Order of two Bloch levels at S in an orthorhombic lattice with space group Pmm2

A particle in the infinite continuum has H = −∇² + V, with

V = −0.1 C₁ + 0.1 C₂ + 0.2 C₃ − 0.2 C₄
C₁ = sin z
C₂ = cos x
C₃ = cos x cos z
C₄ = cos y sin z

The coordinates are the phases bᵢ·r of the cell's reciprocal basis, so ∇² = ∂x² + 1.5∂y² + 0.5∂z², with energies in units of ħ²b₁²/2m. Reciprocal vectors G = (h, j, l) have integer entries, and |G|² = h² + 1.5j² + 0.5l².

At Bloch vector k = (1/2, 1/2, 0), sector A is even under (x, y, z) → (−x, y, z), and odd under (−x, −y, z). Sector B is even under (−x, y, z) and (x, −y, z). Bound their lowest levels, E_A and E_B, and Δ = E_B − E_A.

Bounds are rounded outwards (lower ones down, upper ones up). Percentages and bounds on Δ come from the printed numbers.

Term by term V ≥ −(0.1×1 + 0.1×1 + 0.2×1 + 0.2×1) = −0.6, and subdividing the cell proves V ≥ v = −0.461.

Sector A has symmetrized waves of kinetic energy 0.625, 1.125, 1.125, …, of which ten are needed.

function | kinetic energy t | mean square
f₁ = cos(x/2) sin(y/2) | 0.625 | 1/4
f₂ = cos(x/2) sin(y/2) sin z | 1.125 | 1/8
f₃ = cos(x/2) sin(y/2) cos z | 1.125 | 1/8
f₄ = cos(3x/2) sin(y/2) | 2.625 | 1/4
f₅ = cos(x/2) sin(y/2) sin 2z | 2.625 | 1/8
f₆ = cos(x/2) sin(y/2) cos 2z | 2.625 | 1/8
f₇ = cos(3x/2) sin(y/2) cos z | 3.125 | 1/8
f₈ = cos(x/2) sin(3y/2) sin z | 4.125 | 1/8
f₉ = cos(3x/2) sin(y/2) cos 2z | 4.625 | 1/8
f₁₀ = cos(x/2) sin(3y/2) sin 2z | 5.625 | 1/8

C₁f₁ = f₂
C₂f₁ = (1/2) f₁ + (1/2) f₄
C₃f₁ = (1/2) f₃ + (1/2) f₇
C₄f₁ = −(1/2) f₂ + (1/2) f₈
Vf₁ = 0.05 f₁ + 0.1 f₃ + 0.05 f₄ + 0.1 f₇ − 0.1 f₈
C₁f₃ = (1/2) f₅
C₂f₃ = (1/2) f₃ + (1/2) f₇
C₃f₃ = (1/4) f₁ + (1/4) f₄ + (1/4) f₆ + (1/4) f₉
C₄f₃ = −(1/4) f₅ + (1/4) f₁₀
Vf₃ = 0.05 f₁ + 0.05 f₃ + 0.05 f₄ + 0.05 f₆ + 0.05 f₇ + 0.05 f₉ − 0.05 f₁₀

So f₁ has energy θ = 0.625 + 0.05 = 0.675, and squared couplings (after normalization) w₃ = 0.1²/2 = 0.005, w₄ = 0.05² = 0.0025, w₇ = 0.1²/2 = 0.005 and w₈ = 0.1²/2 = 0.005. Orthogonal to f₁ and f₃, H ≥ t + v ≥ 1.125 − 0.461 = 0.664. So E = 0.6604 is a lower bound if the Schur complement of H − E on f₁ and f₃ is nonnegative. Each other function lowers that by at most the product of its couplings over t + v − E, which leaves 1/4 × [[a, b], [b, c]], with
a = 0.0146 − 0.0025/1.5036 − 0.005/2.0036 − 0.005/3.0036 ≥ 0.00877
c = 0.2573 − 0.00375/1.5036 − 0.00125/2.0036 − 0.00125/3.5036 − 0.00125/4.5036 ≥ 0.25354
|b| = |0.05 − 0.0025/1.5036 − 0.0025/2.0036| ≤ 0.04709
As a > 0 and ac ≥ b², E_A ≥ 0.6604. From above, f₁ + u f₃ has energy (0.675 + 0.1 u + 0.5875 u²)/(1 + 0.5 u²), and u = −0.2 gives E_A ≤ 0.6652.

Sector B starts at t = 0.625, 1.125, 1.125, …, of which twelve are needed.

function | t | mean square
g₁ = cos(x/2) cos(y/2) | 0.625 | 1/4
g₂ = cos(x/2) cos(y/2) cos z | 1.125 | 1/8
g₃ = cos(x/2) cos(y/2) sin z | 1.125 | 1/8
g₄ = cos(3x/2) cos(y/2) | 2.625 | 1/4
g₅ = cos(x/2) cos(y/2) cos 2z | 2.625 | 1/8
g₆ = cos(x/2) cos(y/2) sin 2z | 2.625 | 1/8
g₇ = cos(3x/2) cos(y/2) cos z | 3.125 | 1/8
g₈ = cos(3x/2) cos(y/2) sin z | 3.125 | 1/8
g₉ = cos(x/2) cos(3y/2) | 3.625 | 1/4
g₁₀ = cos(x/2) cos(3y/2) sin z | 4.125 | 1/8
g₁₁ = cos(3x/2) cos(y/2) sin 2z | 4.625 | 1/8
g₁₂ = cos(x/2) cos(3y/2) cos 2z | 5.625 | 1/8

C₁g₁ = g₃
C₂g₁ = (1/2) g₁ + (1/2) g₄
C₃g₁ = (1/2) g₂ + (1/2) g₇
C₄g₁ = (1/2) g₃ + (1/2) g₁₀
Vg₁ = 0.05 g₁ + 0.1 g₂ − 0.2 g₃ + 0.05 g₄ + 0.1 g₇ − 0.1 g₁₀
C₁g₃ = (1/2) g₁ − (1/2) g₅
C₂g₃ = (1/2) g₃ + (1/2) g₈
C₃g₃ = (1/4) g₆ + (1/4) g₁₁
C₄g₃ = (1/4) g₁ − (1/4) g₅ + (1/4) g₉ − (1/4) g₁₂
Vg₃ = −0.1 g₁ + 0.05 g₃ + 0.1 g₅ + 0.05 g₆ + 0.05 g₈ − 0.05 g₉ + 0.05 g₁₁ + 0.05 g₁₂

Here θ = 0.625 + 0.05 = 0.675, and w₂ = 0.1²/2 = 0.005, w₃ = 0.2²/2 = 0.02, w₄ = 0.05² = 0.0025, w₇ = 0.1²/2 = 0.005 and w₁₀ = 0.1²/2 = 0.005. Keeping g₁ and g₃, with E = 0.577 below 1.125 − 0.461:
a = 0.098 − 0.005/0.087 − 0.0025/1.587 − 0.005/2.087 − 0.005/3.087 ≥ 0.0349
c = 0.299 − 0.00625/1.587 − 0.00125/2.087 − 0.0025/2.587 − 0.00125/3.587 − 0.00125/4.587 ≥ 0.2928
b = −0.1
As a > 0 and ac ≥ b², E_B ≥ 0.577. From above, g₁ + u g₃ has energy (0.675 − 0.2 u + 0.5875 u²)/(1 + 0.5 u²), and u = 0.37 gives E_B ≤ 0.638.

So far −0.0882 ≤ Δ ≤ −0.0224, which already puts B lower. Now let P project on a sector's n functions of least kinetic energy, listed above or not. Ritz's upper bound ignores the rest. Schur's lower bound keeps the couplings to them, but lowers V to −0.461 among them. Aronszajn's lowers W = V + 0.461 ≥ 0 to WP(PWP)⁻¹PW, and also bounds the second level, which Temple's inequality needs.

sector | n | Ritz (upper) | Schur | Aronszajn | Temple | (upper − best lower)/splitting | time
A | 1 | 0.675 | 0.595 | 0.601 | no bound | 203% | 4 ms
A | 3 | 0.6652 | 0.6604 | 0.6604 | 0.6440 | 13% | 11 ms
A | 8 | 0.6628 | 0.6610 | 0.6610 | 0.6528 | 4.9% | 6 ms
A | 18 | 0.6613027 | 0.6612975 | 0.6612975 | 0.6612422 | 0.014% | 5 ms
A | 41 | 0.66129801 | 0.66129791 | 0.66129791 | 0.66129600 | 0.00027% | 9 ms
B | 1 | 0.68 | 0.50 | 0.53 | no bound | 411% | 4 ms
B | 3 | 0.6292 | 0.6238 | 0.6239 | 0.6068 | 15% | 5 ms
B | 8 | 0.6264 | 0.6245 | 0.6245 | 0.6161 | 5.2% | 5 ms
B | 18 | 0.6248093 | 0.6248039 | 0.6248039 | 0.6247488 | 0.015% | 6 ms
B | 41 | 0.62480437 | 0.62480426 | 0.62480426 | 0.62480242 | 0.00030% | 9 ms

Hence −0.03649375 ≤ Δ ≤ −0.03649354, and B is lower. Among all the levels at this k (uncertified), E_A is band 4 and E_B is band 3.

First-order perturbation theory gives Δ = 0, missing the splitting. Second order gives 0.675 − 0.005/0.5 − 0.0025/2 − 0.005/2.5 − 0.005/3.5 ≈ 0.66032 for A, which is provably too low, by about 2.7% of |Δ|. For B it gives 0.675 − 0.025/0.5 − 0.0025/2 − 0.005/2.5 − 0.005/3.5 ≈ 0.62032, which is provably too low, by about 12% of |Δ|.

Against E_A ≈ 0.661298, at n = 8 the Ritz value, 0.662715, is 0.001417 too high and the Schur bound, 0.661063, is 0.000235 too low. The omitted part of the state has mean kinetic energy 4.1 and mean potential 0.03 (uncertified), where the bound assumes −0.461. Giving every omitted function the least of their kinetic energies, 3.625, makes the Schur bound 0.660721, which multiplies its error by 2.5. Using the floor −0.6 instead makes the Schur bound 0.660984, which multiplies its error by 1.3.